Chiral XY chain in the potential 0.3(1 − cos x) + 0.8(1 − cos 3x)

An infinite classical chain has planar spins at angles xᵢ, and H = Σ [W(xᵢ₊₁ − xᵢ) + V(xᵢ)], with W(d) = 1 − cos(d − a) and V(x) = 0.3(1 − cos x) + 0.8(1 − cos 3x). Bound the least energy per site, E₀, over all configurations and mean twists, for a = 30°, 65°, 85°, 125°, 130° and 165°.

Bounds are rounded outwards (lower ones down, upper ones up). Gaps come from the printed bounds.

Give the link from x to y the energy W(y − x) + (V(x) + V(y))/2 + u(y) − u(x). For any bounded u the last two terms telescope, so the cheapest link bounds E₀ from below. The symmetry (x, y) → (−y, −x) allows an odd u, so take u = Σ bₘ sin mx, with m = 1 to n. A linear program chooses the bₘ, and interval arithmetic on a refined grid, with a bound on the curvature between its points, proves each minimum. By periodicity only |y − x − a| ≤ π matters.

For a = 30°, the trial state, from a search of periodic ones, has every x = 0°. It gives E₀ ≤ 0.13398, while states with mean steps of 51.4° and 60° lie 385% and 425% higher (such comparisons use unrounded energies, and omit rivals with periods over 7 sites, which can lie closer or slightly lower). With u = 0 a cheapest link runs from about −5° to 5°, and changes sin x by 0.17, which a chain cannot do on average. Percentages are relative to the upper bound.

n | bₘ | lower bound | gap
0 | – | 0.0886 | 34%
1 | 0.5 | 0.13397 | 0.0075%

For a = 65°, the trial state has every x = 0°. It gives E₀ ≤ 0.57739, while states with mean steps of 60° and 72° lie 6.2% and 8.1% higher. With u = 0 a cheapest link runs from about −11° to 11°, and changes sin x by 0.38.

n | bₘ | lower bound | gap
0 | – | 0.403 | 30%
1 | 0.19 | 0.468 | 19%
2 | 0.297, 0.131 | 0.5508 | 4.6%
3 | 0.3786, 0.1979, −0.0540 | 0.5587 | 3.2%
5 | not listed | 0.57559 | 0.31%
8 | not listed | 0.57723 | 0.028%

For a = 85°, the trial state takes x = 0°, 118.4°, 241.6° and repeats 360° further on, a mean step of 120°. It gives E₀ ≤ 0.47848, while states with mean steps of 102.9° and 90° lie 4.6% and 8.0% higher. With u = 0 a cheapest link runs from about 6° to 112°, and changes sin x by 0.82. A step is skipped if the linear program's unrounded optimum gains under 0.1% on the step before.

n | bₘ | lower bound | gap
0 | – | 0.327 | 32%
1 | 0.108 | 0.4150 | 13%
2 | – | gains under 0.1% | –
3 | 0.0954, 0.0084, −0.1728 | 0.47683 | 0.34%
5 | not listed | 0.47838 | 0.021%

For a = 125°, the trial state takes x = 0°, 118.5°, 241.5° and repeats 360° further on, a mean step of 120°. It gives E₀ ≤ 0.30157, while states with mean steps of 102.9° and 144° lie 57% and 77% higher. With u = 0 a cheapest link runs from about −119° to 1°, and changes sin x by 0.89.

n | bₘ | lower bound | gap
0 | – | 0.2275 | 25%
1 | 0.082 | 0.29981 | 0.58%
2 | 0.0634, −0.0199 | 0.30024 | 0.44%
3 | 0.0663, −0.0194, 0.0288 | 0.30151 | 0.020%

For a = 130°, the trial state takes x = 118.5°, 241.5°, 360° and repeats 360° further on, a mean step of 120°. It gives E₀ ≤ 0.31295, while states with mean steps of 102.9° and 144° lie 59% and 67% higher. With u = 0 a cheapest link runs from about −120° to 2°, and changes sin x by 0.90.

n | bₘ | lower bound | gap
0 | – | 0.2370 | 24%
1 | 0.079 | 0.30718 | 1.8%
2 | 0.0604, −0.0204 | 0.30760 | 1.7%
3 | 0.0662, −0.0195, 0.0575 | 0.31290 | 0.016%

For a = 165°, the trial state takes x = 0°, 118.4°, 241.6° and repeats 360° further on, a mean step of 120°. It gives E₀ ≤ 0.59045, while states with mean steps of 144° and 154.3° lie 0.61% and 0.93% higher. With u = 0 a cheapest link runs from about −126° to 8°, and changes sin x by 0.95.

n | bₘ | lower bound | gap
0 | – | 0.436 | 26%
1 | 0.06 | 0.4906 | 17%
2 | 0.0375, −0.0305 | 0.4926 | 17%
3 | 0.021, −0.061, 0.121 | 0.5652 | 4.3%
5 | not listed | 0.5756 | 2.5%
8 | not listed | 0.58946 | 0.17%

The lower bounds took 4 s.